Blume–Emery–Griffiths model on the tetragonal hyperhoneycomb net, with J₁, J₁′, J₂, K₁ and D

The infinite tetragonal hyperhoneycomb net has sites (0,1,−1), (0,0,0), (0,0,2), (1,0,3), repeated with periods (2,0,0), (0,2,0) and (1,1,6), with metric R² = 3x² + 3y² + z². Each site has a spin S = 0 or ±1, and H = Σ J SᵢSⱼ + Σ K Sᵢ²Sⱼ² + Σ D Sᵢ², counting each pair once, with couplings labelled by symmetry class.

class | R² | example | pairs per site
1 | 4 | (0,1,−1) to (0,0,0), Δz = ±1 | 1
1′ | 4 | (0,0,0) to (0,0,2), Δz = ±2 | 1/2
2 | 12 | (0,0,0) to (1,0,3), Δz = ±3 | 2

Bound the ground-state energy per site, E₀, for (J₁, J₁′, J₂, K₁, D) = (5, −4, −1, 4, 2), (5, 4, 1, 2, 3) and (3, 1, 1, −2, 3).

With spatial averages Q = ⟨S²⟩, C = ⟨SᵢSⱼ⟩ and X = ⟨Sᵢ²Sⱼ²⟩, the energy per site is E = J₁C₁ + (1/2)J₁′C₁′ + 2J₂C₂ + K₁X₁ + DQ. An inequality that holds in every state of a small cluster can be averaged over all the cluster's symmetry images. That makes it a linear constraint on these moments in any configuration, periodic or not. Below, a, b, c, … are the values on a cluster's sites, in order, and brackets give the classes of their pairs. Each step adds a constraint that the last optimum violates, and minimizes E again. The steps were picked from a wider search, with the final certificate known.

For (5, −4, −1, 4, 2), E = 2Q + 5C₁ − 2C₁′ − 2C₂ + 4X₁. Term by term, E ≥ −9 at the moments (Q, C₁, C₁′, C₂, X₁) = (0, −1, 1, 1, 0).
On the pair a (0,0,0), b (1,0,3) [in class 2], the integer N = b−a has ⟨N⟩ = 0 and ⟨N²⟩ = 2Q − 2C₂, so N(N−1) ≥ 0 gives L₁ = Q − C₂ ≥ 0. It was −1 at the last optimum; now linear programming gives E ≥ −7 at (0, −1, 1, 0, 0).
On (0,1,−1), (0,0,0) [in class 1], ab + a²b² ≥ 0 in all 3² states, so L₂ = C₁ + X₁ ≥ 0. It was −1; now E ≥ −3 at (0, −1, 1, 0, 1).
On the triangle a (0,1,−1), b (0,0,0), c (0,0,2) [ab in class 1; bc in 1′; ac in 2], (a+b−2c)(a+b−2c−1) ≥ 0 gives L₃ = 3Q + C₁ − 2C₁′ − 2C₂ ≥ 0. It was −3; now E ≥ −1 at (1, −1, 1, 0, 1).
On the sites of L₃, b² + c² + ab − ac − 2bc ≥ 0 in all 3³ states, so L₄ = 2Q + C₁ − 2C₁′ − C₂ ≥ 0. It was −1, but (1, −1, 0, 1, 1) still reaches −1.
On the sites of L₃, a² + c² + ab − 2ac − bc ≥ 0 in all 3³ states, so L₅ = 2Q + C₁ − C₁′ − 2C₂ ≥ 0. It was −1; now E ≥ −2/3 at (1, 0, 2/3, 2/3, 0).
On the sites of L₂, −a² − b² + a²b² ≥ −1 in all 3² states, so L₆ = 1 − 2Q + X₁ ≥ 0. It was −1; now E ≥ −1/3 at (1/2, 0, 1/3, 1/3, 0).
The certificate is E + 1/3 = (11/3)L₂ + (2/3)L₄ + (2/3)L₅ + (1/3)L₆, in which no term is negative. From above, a search of periodic cells suggests S = −1 where z ≡ 0, 2, 5, 15 mod 18; S = +1 for 6, 9, 11, 14; otherwise S = 0 (12-site cell). Per cell SᵢSⱼ sums to −4 over 12, 2 over 6 and 8 over 24 pairs, and the moments are (2/3, −1/3, 1/3, 1/3, 1/3), so E₀ = −1/3.
Relative to the ordering energy (a uniformly random configuration’s energy minus this one’s), 28/9 + 1/3 = 31/9, the gap went 252%, 194%, 77%, 19%, 19%, 9.7%, 0, and dropping one constraint reopens it to 106% (L₂), 19% (L₄), 19% (L₅) or 9.7% (L₆). The simpler choice of S = 0 everywhere has moments (0, 0, 0, 0, 0), so the certificate's nonzero term is L₆ = 1, and it lies (1/3)·1 = 1/3 above the lower bound.

For (5, 4, 1, 2, 3), E = 3Q + 5C₁ + 2C₁′ + 2C₂ + 2X₁. With L₁ to L₆, E ≥ −7 at (0, −1, −1, −1, 1).
On the sites of L₁, b² + ab ≥ 0 in all 3² states, so L₇ = Q + C₂ ≥ 0. It was −1; now E ≥ −5 at (0, −1, −1, 0, 1).
On (0,0,0), (0,0,2) [in class 1′], a² + b² + 2ab ≥ 0 in all 3² states, so L₈ = Q + C₁′ ≥ 0. It was −1; now E ≥ −4 at (1, −1, −1, −1, 1).
On the sites of L₃, a² + b² + ab + ac + bc − a²b² ≥ 0 in all 3³ states, so L₉ = 2Q + C₁ + C₁′ + C₂ − X₁ ≥ 0. It was −2; now E ≥ −1/2 at (1/2, 0, −1/2, −1/2, 0).
On the sites of L₃, a² + c² + ab + 2ac + bc ≥ 0 in all 3³ states, so L₁₀ = 2Q + C₁ + C₁′ + 2C₂ ≥ 0. It was −1/2; now E ≥ −2/5 at (3/5, −1/5, −3/5, −1/5, 1/5).
On the sites of L₃, b² + c² + ab + ac + 2bc ≥ 0 in all 3³ states, so L₁₁ = 2Q + C₁ + 2C₁′ + C₂ ≥ 0. It was −2/5; now E ≥ −1/3 at (2/3, −1/3, −1/3, −1/3, 1/3).
The certificate is E + 1/3 = (19/6)L₂ + (1/3)L₆ + (3/2)L₉ + (1/6)L₁₀ + (1/6)L₁₁. Take S = −1 where z ≡ 0, 5 mod 9; S = +1 for 2, 6; otherwise S = 0 (12-site cell). Per cell SᵢSⱼ sums to −4 over 12, −2 over 6 and −8 over 24 pairs, which matches the optimum, so E₀ = −1/3.
Relative to the ordering energy, 26/9 + 1/3 = 29/9, the gap went 207%, 145%, 114%, 5.2%, 2.1%, 0, and dropping one constraint reopens it to 98% (L₂), 5.2% (L₆), 36% (L₉), 2.1% (L₁₀) or 2.1% (L₁₁). For general couplings the multipliers are (4J₁ − J₁′ − 4J₂ + 2K₁ + D)/6 on L₂, (2J₁ + J₁′ + 4J₂ − 2K₁ − 4D)/6 on L₆, (2J₁ − 2K₁ − D)/2 on L₉, (8J₂ + 2K₁ + D − 2J₁ − J₁′)/6 on L₁₀ and (2J₁′ + 2K₁ + D − 2J₁ − 4J₂)/6 on L₁₁. Varying J₂ alone, the proof holds for 7/8 ≤ J₂ ≤ 5/4. Below 7/8 the structure is beaten by S = −1 where z ≡ 2 mod 3; otherwise S = +1 (4-site cell), with moments (1, −1, −1, 1, 1). Above 5/4 it is beaten by S = −1 where z ≡ 1 mod 2; otherwise S = +1 (4-site cell), with moments (1, −1, 1, −1, 1).

For (3, 1, 1, −2, 3), E = 3Q + 3C₁ + (1/2)C₁′ + 2C₂ − 2X₁. With L₁ to L₁₁, E ≥ −7/2 at (1, −1, 1, −1, 1).
The certificate is E + 7/2 = (3/2)L₉ + (3/2)(1 + C₁) + (1 − C₁′) + (1/2)(1 + C₂) + (1/2)(1 − X₁). Take S = −1 where z ≡ 1 mod 2; otherwise S = +1 (4-site cell). Per cell SᵢSⱼ sums to −4 over 4, 2 over 2 and −8 over 8 pairs, which matches the optimum, so E₀ = −7/2.
For general couplings the multipliers are D/2 on L₉, (2J₁ − D)/2 on (1 + C₁), (D − J₁′)/2 on (1 − C₁′), (4J₂ − D)/2 on (1 + C₂) and (−2K₁ − D)/2 on (1 − X₁). Varying D alone, the proof holds for 1 ≤ D ≤ 4.

The searches whose results were kept took 0.03 s, with candidate clusters and inequalities already listed.